Ground state of 3 logarithmic charges on the real line beside 1 fixed charge

3 classical unit charges move on the real line, with the pair energy −ln|x − x′|. Each also has the energy U(x) = x²/2 − 2x − 2 ln|x|, from a displaced harmonic trap and a charge 2 fixed at 0. Find the lowest energy E₀, and how many charges lie on each side of 0.

Bounds, including the cost of any other n, are rounded outwards (lower ones down, upper ones up). Gaps come from the printed bounds.

With the order fixed, and the number n of charges left of 0, every term is convex, so the energy lies above its tangent plane and a stationary point is that sector's minimum. Following Stieltjes, let y = Π(x − x_i). The force on x_i from the other mobile charges is y″/(2y′), and must equal U′ = x − 2 − 2/x. So xy″ + (−2x² + 4x + 4)y′ vanishes at all 3 zeros of y, and is a multiple of y. The leading power fixes the factor as −6x + λ, with λ still free.

Moving −6xy to the left leaves a tridiagonal eigenvalue problem for λ:
1 ↦ 6x
x ↦ 4x² + 4x + 4
x² ↦ 2x³ + 8x² + 10x
x³ ↦ 12x³ + 18x²
The leading minors of λ minus this matrix, by the three-term recursion, are
λ
λ² − 4λ − 24
λ³ − 12λ² − 32λ + 192
λ⁴ − 24λ³ + 76λ² + 720λ − 1440

The last has 4 real roots. Each gives a y with a different n, as isolating its zeros in interval arithmetic shows, so every sector is covered. Σx and E use the unrounded zeros.
λ | Σx | zeros | n | E, at least
−4.781 | 8.39 | 1.732, 2.776, 3.883 | 0 | −10.654594
1.835 | 5.083 | −0.86, 2.353, 3.59 | 1 | −7.4227
9.306 | 1.347 | −1.248, −0.542, 3.137 | 2 | −0.7854
17.64 | −2.82 | −1.566, −0.874, −0.381 | 3 | 9.5305
Each sector attains its E, so −10.654594 ≤ E₀ ≤ −10.654593, with n = 0. Any other n costs at least 3.2 more. For n = 0, y ≈ x³ − 8.390x² + 22.31x − 18.67.

Cluster bounds, for comparison. Averaging over all subsets of m charges, E is 6/(m(m − 1)) times the mean energy of a subset in the weaker field tU, with t = (m − 1)/2. The same equation gives a subset's minimum. The last column is the gap per pair, relative to the unit coupling.
m | t | best positions | minimum | factor | lower bound | gap
2 | 1/2 | 1.912, 3.677 | −3.81338 | 3 | −11.441 | 26%